Ground-state energy of soft matter in the plane with the dome-shaped repulsion max(0, 1 − (r/1.3)²)²

Identical classical particles lie in the plane at mean density 1, with the pair energy v(r) = max(0, 1 − (r/1.3)²)². They may coincide. Bound e₀, the infimum of the energy per particle e over all periodic configurations, with any cell and any number of particles in it.

Bounds are rounded outwards (lower ones down, upper ones up) after allowing for numerical error, which can move even a round value. Unless stated otherwise, gaps come from the printed bounds, and shares of the gap are rounded so that they add up.

Poisson summation gives, for any smooth and rapidly falling radial h,
e = [ĥ(0) − h(0)]/2 + ½ Σ n (v − h)(r) + ½ Σ m ĥ(k),
where n is the mean number of partners at distance r, m ≥ 0 is the Bragg intensity at |k| > 0 (1 for each reciprocal vector of a lattice), and transforms use exp(−2πik·x). The first term is Cohn and Kumar's bound if h ≤ v and ĥ ≥ 0. Numerically v̂(0) = 1.770, and v̂ dips to −0.052 at k = 0.93, so h = v isn't allowed. The triangular crystal has its first Bragg shell at 1.075, and putting that at the dip would take (1.075/0.93)² = 1.3 particles per site.

The best trial crystal from a wider scan, and four of its rivals, with each pair on a site costing v(0) = 1. Both v and e use the unrounded r, and e covers all shells, with the tail bounded.
crystal | per site | first three r (n) on other sites | v(r) | e, at most
triangular | 1 | 1.075 (6), 1.861 (6), 2.149 (6) | 0.100, 0, 0 | 0.3010
square | 1 | 1 (4), 1.414 (4), 2 (4) | 0.167, 0, 0 | 0.334
honeycomb | 1 | 0.877 (3), 1.52 (6), 1.755 (3) | 0.296, 0, 0 | 0.445
triangular | 2 | 1.52 (12), 2.632 (12), 3.039 (12) | 0, 0, 0 | 0.501
square | 2 | 1.414 (8), 2 (8), 2.828 (8) | 0, 0, 0 | 0.501
Thick alternating slabs of two crystals do better: triangular with 2 per site (volume 0.69 per particle, e ≤ 0.51957) and triangular with 1 per site (volume 1.17 per particle, e ≤ 0.12072). The lever rule gives them 17/48 and 31/48 of the particles, so e₀ ≤ 0.2620.

A certificate of degree 3. With x = 0.8πr² and y = πk²/0.8, the transform takes x, x², x³ times e⁻ˣ to 1 − y, 2 − 4y + y², 6 − 18y + 9y² − y³ times 0.8^(−1) e⁻ʸ. So
h = (0.998 + 0.0644x + 0.278x² − 0.087x³) e⁻ˣ has
ĥ = 0.8^(−1) (1.0964 + 0.3896y − 0.505y² + 0.087y³) e⁻ʸ.
Interval arithmetic proves h ≤ v and ĥ ≥ 0. It's nearly tight at r = 0 (v = 1.000, h = 0.9980), r = 1.24 (v = 0.008132, h = 0.007922) and k = 0.95 (ĥ = 0.00025). With ĥ(0) = 1.3705 it gives e₀ ≥ 0.186.

Higher degrees, verified in the same way, with the best of five widths. Gaps are relative to the upper bound. The shells (uncertified) are the first with a weight over 0.001 in the relaxed optimum, the cheapest n, m ≥ 0 that obey Poisson's formula to that degree. No configuration need have them.
degree | x/πr² | r (n) | k (m) | lower bound | gap | seconds (for that width)
3 | 0.8 | 0 (0.31), 1.241 (8.23) | 0.946 (6.27) | 0.1880 | 28% | 0.03
7 | 0.8 | 0 (0.32), 1.236 (7.96), 2.209 (12.5) | 0.936 (6.03), 1.673 (9.4) | 0.1970 | 25% | 0.03
15 | 0.8 | 0 (0.32), 1.235 (7.93), 2.142 (8.05) | 0.935 (6), 1.621 (6.09) | 0.1980 | 24% | 0.08
27 | 1.5 | 0 (0.32), 1.235 (7.93), 2.139 (7.93) | 0.935 (6), 1.619 (6) | 0.1981 | 24% | 0.1
Degree 41 gave no better verified bound. So 0.1981 ≤ e₀ ≤ 0.2620.

The gap, from unrounded values, shell by shell in the best trial state (within a slab, m is multiplied by its density):
crystal, per site | shell | n or m | share of gap
triangular, 2 | r = 0 | 1 | under 0.1%
triangular, 2 | r = 1.262 | 12 | 3.2%
triangular, 2 | k = 0.915 | 8.7 | 1.0%
triangular, 2 | k = 1.584 | 8.7 | 0.1%
triangular, 1 | r = 1.162 | 6 | 17.0%
triangular, 1 | r = 2.013 | 6 | 0.9%
triangular, 1 | k = 0.993 | 5.13 | 6.0%
triangular, 1 | k = 1.721 | 5.13 | 0.1%
The density difference between the slabs, which is intensity near k = 0, supplies 71.3%. Farther shells supply 0.4%.

The last h also proves e₀ ≥ 0.6981ρ − 0.5 at every density ρ. If no two particles are closer than r₀, h ≤ v is only needed beyond it, and degree 41 gives e ≥ 0.2132 for r₀ = 0.3, e ≥ 0.2348 for r₀ = 0.5 and e ≥ 0.2484 for r₀ = 0.7. That isn't enough to prove that particles must cluster.

The relaxed optimum ignores that particles are indivisible. Its shells, unrounded, give the count X in a random disc of area 1.3 the variance 0.126, but an integer with that mean has at least 0.21. Averaging (X − 1)(X − 2) ≥ 0 gives Yamada's condition Σ n γ(r) ≥ 0.6, where γ is the overlap of two such windows, which ends at r = 1.287. So h + λγ ≤ v adds 0.3λ to the bound. With λ ≈ 0.77 and a new h of degree 27, 0.2304 ≤ e₀ ≤ 0.2620, which closes 51% of the gap. The first shells move to r (n) = 0 (0.39), 1.241 (8.37), 2.148 (8.34), 2.484 (8.38).